3-state Potts model on the trellis lattice, with J₁, J₂, J₂′ and J₅

The infinite trellis lattice has sites (0,0), (0,1), repeated with periods (2,0) and (1,2), with metric R² = x² + 3y². Each site has one of 3 colours s, and H = Σ J δ(sᵢ, sⱼ), counting each pair once, with couplings labelled by symmetry class.

class | R² | example | pairs per site
1 | 3 | (0,0) to (0,1) | 1/2
2 | 4 | (1,−1) to (0,0) | 1
2′ | 4 | (0,0) to (2,0) | 1
5 | 13 | (0,0) to (1,2) | 2

Bound the ground-state energy per site, E₀, for (J₁, J₂, J₂′, J₅) = (−12, −9, 3, 1), (−6, −1, 6, −1) and (5, −1, 3, −1).

With spatial averages P = ⟨δ(sᵢ, sⱼ)⟩, the energy per site is E = (1/2)J₁P₁ + J₂P₂ + J₂′P₂′ + 2J₅P₅. An inequality that holds in every state of a small cluster can be averaged over all the cluster's symmetry images. That makes it a linear constraint on these moments in any configuration, periodic or not. Below, a, b, c, … are the values on a cluster's sites, in order, and brackets give the classes of their pairs. Each step adds a constraint that the last optimum violates, and minimizes E again. The steps were picked from a wider search, with the final certificate known.

For (−12, −9, 3, 1), E = −6P₁ − 9P₂ + 3P₂′ + 2P₅. Term by term, E ≥ −15 at the moments (P₁, P₂, P₂′, P₅) = (1, 1, 0, 0).
On the equilateral triangle a (1,−1), b (0,0), c (2,0) [ab, ac in class 2; bc in 2′], weights −1, 1, 1 give ⟨Σ N²⟩ = 3 − 4P₂ + 2P₂′ ≥ 1, or L₁ = 1 − 2P₂ + P₂′ ≥ 0. Here N is the total weight of the sites of one colour, and 3 integers with a given sum have the least Σ N² when as equal as possible. It was −1 at the last optimum; now linear programming gives E ≥ −12 at (1, 1, 1, 0).
On the triangle a (0,0), b (0,1), c (1,2) [ab in 1; bc in 2; ac in 5], weights 1, −1, 1 give ⟨Σ N²⟩ = 3 − 2P₁ − 2P₂ + 2P₅ ≥ 1, or L₂ = 1 − P₁ − P₂ + P₅ ≥ 0. It was −1; now E ≥ −10 at (1, 1, 1, 1).
The certificate is E + 10 = 3L₁ + 2L₂ + 4(1 − P₁) + (1 − P₂), in which no term is negative. From above, a search of periodic cells suggests colour 1 everywhere. Per cell 1 of 1, 2 of 2, 2 of 2 and 4 of 4 pairs are alike, which matches the optimum, so E₀ = −10.
Relative to the ordering energy (a uniformly random configuration’s energy minus this one’s), −10/3 + 10 = 20/3, the gap went 75%, 30%, 0, and dropping one constraint reopens it to 45% (L₁) or 30% (L₂). For general couplings the multipliers are J₂′ on L₁, 2J₅ on L₂, (−J₁ − 4J₅)/2 on (1 − P₁) and −J₂ − 2J₂′ − 2J₅ on (1 − P₂). Varying J₂ alone, the proof holds for J₂ ≤ −8. Above −8 the structure is beaten by colour 1 where 2x − y ≡ 0, 7 mod 8; otherwise colour 2 (4-site cell), with moments (1, 1/2, 0, 1/2).

For (−6, −1, 6, −1), E = −3P₁ − P₂ + 6P₂′ − 2P₅. With L₁ and L₂, E ≥ −11/2 at (1, 1/2, 0, 1).
On (1,−2), (0,0), (2,0) [bc in 2′; ab, ac in 5], weights −1, 1, 1 give ⟨Σ N²⟩ = 3 + 2P₂′ − 4P₅ ≥ 1, or L₃ = 1 + P₂′ − 2P₅ ≥ 0. It was −1; now E ≥ −9/2 at (1, 1/2, 0, 1/2).
The certificate is E + 9/2 = (1/2)L₁ + L₃ + 3(1 − P₁) + (9/2)P₂′. Take colour 1 where 2x − y ≡ 0, 7 mod 8; otherwise colour 2 (4-site cell). Per cell 2 of 2, 2 of 4, 0 of 4 and 4 of 8 pairs are alike, which matches the optimum, so E₀ = −9/2.
Relative to the ordering energy, 9/2, the gap went 22%, 0, and dropping one constraint reopens it to 22% (L₃). Dropping just L₁ costs nothing. The simpler choice of colour 1 everywhere has moments (1, 1, 1, 1), so the certificate's nonzero term is P₂′ = 1, and it lies (9/2)·1 = 9/2 above the lower bound.

For (5, −1, 3, −1), E = (5/2)P₁ − P₂ + 3P₂′ − 2P₅. With L₁ to L₃, E ≥ −3/2 at (0, 1/2, 0, 1/2).
The certificate is E + 3/2 = (1/2)L₁ + L₃ + (5/2)P₁ + (3/2)P₂′. Take colour 1 where 2x − y ≡ 0, 3 mod 8; otherwise colour 2 (4-site cell). Per cell 0 of 2, 2 of 4, 0 of 4 and 4 of 8 pairs are alike, which matches the optimum, so E₀ = −3/2.
Relative to the ordering energy, 5/6 + 3/2 = 7/3, dropping one constraint reopens the gap to 21% (L₁) or 43% (L₃). As P₂ = 1/2 − (1/2)L₁ + (1/2)P₂′, any configuration within ε of E₀ has 1/2 − ε ≤ P₂ ≤ 1/2 + (1/3)ε.

The searches whose results were kept took under 0.01 s, with candidate clusters and inequalities already listed.